Lattice gas on a chain with the infinite-range repulsion 256(3/4)ʳ, altered at short range

Each site of an infinite chain holds at most one classical particle, and every pair at distance r costs V(r) = 256(3/4)ʳ, except that V(2) = 108. Bound the least energy per site, E₀, over all configurations of density θ = 1/3, 3/7, 6/11 or 7/11.

Bounds, including those on the terms of a sum, are rounded outwards (lower ones down, upper ones up). Gaps come from the printed bounds.

Number the particles along the chain. The distance from one to its k-th successor is an integer with mean k/θ. If a potential U is convex, Jensen's inequality says that it costs least when that distance takes only the two nearest integers. Summing over k gives Hubbard's lower bound.

Here V = 192, 108, 108, 81, 243/4, 729/16, … is not convex, as its second difference is −27 at r = 3. The greatest convex U below V differs from it in U(3) = 369/4 and U(4) = 153/2.

Another bound treats distances below R exactly, by a linear program over the frequencies of R-site windows. The positive tail can be dropped, or kept as a convex potential by extending it linearly inwards. For R = 3 the extension is 162 and 135 at r = 1 and 2, which leaves 30 and −27 for the windows. Hubbard's bound on the convex part is then added to theirs.

At θ = 1/3, k = 1 costs at least U(3) = 92.25 per particle. Each further step in k adds 3 to the distances, and all those terms add at least 78.810. The sum, times θ, gives E₀ ≥ 57.020. The most even pattern, 100 repeated, has E ≤ 62.271. Repeating 101000 does better, with E ≤ 58.096. So Hubbard's bound leaves a gap of 1.9% of that energy. The table gives the lower bounds from windows, with their gaps.

R | tail dropped | tail kept
3 | 0 (100%) | 53.270 (8.3%)
6 | 31.500 (46%) | 57.770 (0.56%)
8 | 45.093 (22%) | 57.770 (0.56%)
10 | 50.958 (12%) | 58.037 (0.10%)

So 58.037 ≤ E₀ ≤ 58.096.

At θ = 3/7, k = 1 to 3 cost at least (2U(2) + U(3))/3 = 102.75, (U(4) + 2U(5))/3 = 66 and U(7) ≥ 34.17 per particle. Each further 3 in k adds 7 to the distances, and all those terms add at least 35.99. The sum, times θ, gives E₀ ≥ 102.39. The most even pattern, 1010100 repeated, has E ≤ 105.29. Repeating 10101010101000 does better, with E ≤ 105.03. So Hubbard's bound leaves a gap of 2.5%.

R | tail dropped | tail kept
3 | 27.42 (74%) | 101.42 (3.4%)
6 | 67.50 (36%) | 104.08 (0.90%)
8 | 83.77 (20%) | 104.69 (0.32%)
10 | 92.92 (12%) | 104.92 (0.10%)

So 104.92 ≤ E₀ ≤ 105.03.

At θ = 6/11, k = 1 to 6 cost at least (U(1) + 5U(2))/6 = 122, (U(3) + 2U(4))/3 = 81.75, (U(5) + U(6))/2 ≥ 53.156, (2U(7) + U(8))/3 ≥ 31.324, (5U(9) + U(10))/6 ≥ 18.420 and U(11) ≥ 10.812 per particle. Each further 6 in k adds 11 to the distances, and all those terms add at least 15.686. The sum, times θ, gives E₀ ≥ 181.71. The most even pattern, 11010101010 repeated, has E ≤ 186.22. No period of up to 18 sites does better. So Hubbard's bound leaves a gap of 2.4%.

R | tail dropped | tail kept
3 | 62.18 (67%) | 183.76 (1.3%)
6 | 127.29 (32%) | 185.45 (0.41%)
8 | 153.18 (18%) | 185.83 (0.21%)
10 | 167.74 (9.9%) | 186.13 (0.048%)

So 186.13 ≤ E₀ ≤ 186.22.

At θ = 7/11, k = 1 to 7 cost at least (3U(1) + 4U(2))/7 = 144, (6U(3) + U(4))/7 = 90, (2U(4) + 5U(5))/7 = 65.25, (5U(6) + 2U(7))/7 ≥ 42.308, (U(7) + 6U(8))/7 ≥ 26.849, (4U(9) + 3U(10))/7 ≥ 17.162 and U(11) ≥ 10.812 per particle. Each further 7 in k adds 11 to the distances, and all those terms add at least 19.067. The sum, times θ, gives E₀ ≥ 264.37. The most even pattern, 11011011010 repeated, has E ≤ 274.20. Domains that repeat 11101010 on 4/11 and 11101011101010 on 7/11 of the chain do better, with E ≤ 271.28. So Hubbard's bound leaves a gap of 2.5%.

R | tail dropped | tail kept
3 | 90.54 (67%) | 266.83 (1.6%)
6 | 192.88 (29%) | 270.97 (0.11%)
8 | 226.62 (16%) | 270.97 (0.11%)
10 | 247.18 (8.9%) | 271.04 (0.088%)

So 271.04 ≤ E₀ ≤ 271.28.

The linear programs took 0.7 s.